Barta's bound for the XY model on a 9-site fragment of the triangular lattice

For 9 spins 1/2, H = Σ (−SᵢˣSⱼˣ − SᵢʸSⱼʸ) over 10 bonds: 1–2, 1–3, 2–3, 2–4, 4–5, 5–6, 6–7, 7–8, 7–9, 8–9. Bound the lowest energy E with total Sᶻ = 1/2, and the step from E to the lowest energy with Sᶻ = 3/2.

Bounds are rounded outwards (lower ones down, upper ones up) unless marked “about”, and the stars' minima are rounded down. Errors and the step's range come from the printed bounds.

Every exchange element is −1/2, though the graph has odd loops, so E ≥ min Hψ/ψ for any ψ > 0 on the 126 configurations with 4 spins down. If a counts antiparallel bonds, ψ = 1 has Hψ/ψ = −0.5a. As a is at most 8 and averages 10×2×4×5/(9×8) = 50/9, −4 ≤ E ≤ −2.777.

Take ψ = tᵃ with t = 1.18. Exchanging an antiparallel bond's spins adds −½t^(the change in a) to the diagonal energy. The worst configuration at each a:
a | configurations | down spins of the worst | Hψ/ψ
8 | 8 | {1,4,6,8} | −½(2 + 4t⁻¹ + 2t⁻²) ≥ −3.414
7 | 28 | {1,4,6,7} | −½(2t + 2 + 2t⁻¹ + t⁻²) ≥ −3.387
6 | 37 | {1,2,6,7} | −½(t² + 3t + 1 + t⁻¹) ≥ −3.390
5 | 26 | {1,3,6,7} | −½(t² + 4t) ≥ −3.057
4 | 11 | {1,3,5,6} | −½(t³ + t² + 2t) ≥ −2.698
3 | 14 | {2,4,5,6} | −½(t³ + 2t) ≥ −2.002
1 | 2 | {1,2,3,4} | −½(t²) ≥ −0.697
So E ≥ −3.414. Raising t worsens the row a = 6, and lowering it a = 8. Numerically, those values of a hold 30% and 19% of the true state's weight.

For comparison, a star of d bonds with Sᶻ = m has its lowest level at −Δ/4 − ½√((d+1)²/4 + (Δ² − 1)m²) if |m| ≤ (d − 1)/2, where Δ = 0 is the zz coupling. Its polarized states, at Δd/4, lie higher. H is half the sum of the stars of 2 and 3 bonds around every site, with the minima −½√(1.5² − 1×0.5²) and −4/4, so E ≥ ½(−7×0.708 − 2×1) = −3.478.

The eigenvector certifies −3.18496 ≤ E ≤ −3.18495. Barta's and Rayleigh's bounds, each optimized, with parameters counted after symmetry and errors relative to that upper end:
  tᵃ (1 parameter): −3.401 (6.8%) and −3.093 (2.9%)
  a factor per bond and site (7 parameters): −3.311 (4.0%) and −3.148 (1.2%)
  + pairs at distance 2 (10 parameters): −3.213 (0.88%) and −3.18451 (0.014%)
  + all pairs (12 parameters): −3.1928 (0.25%) and −3.18482 (0.0041%)
Rayleigh's best t is about 1.357, and at its unrounded value Barta's bound is about −3.8.

With 3 spins down, such functions give [−2.92, −2.90163]. So by them alone the step lies between −2.92 + 3.18482 = 0.26482 and −2.90163 + 3.1928 = 0.29117. That sector's eigenvector certifies [−2.90165, −2.90164], and the two eigenvectors narrow the difference to [0.2833, 0.28332].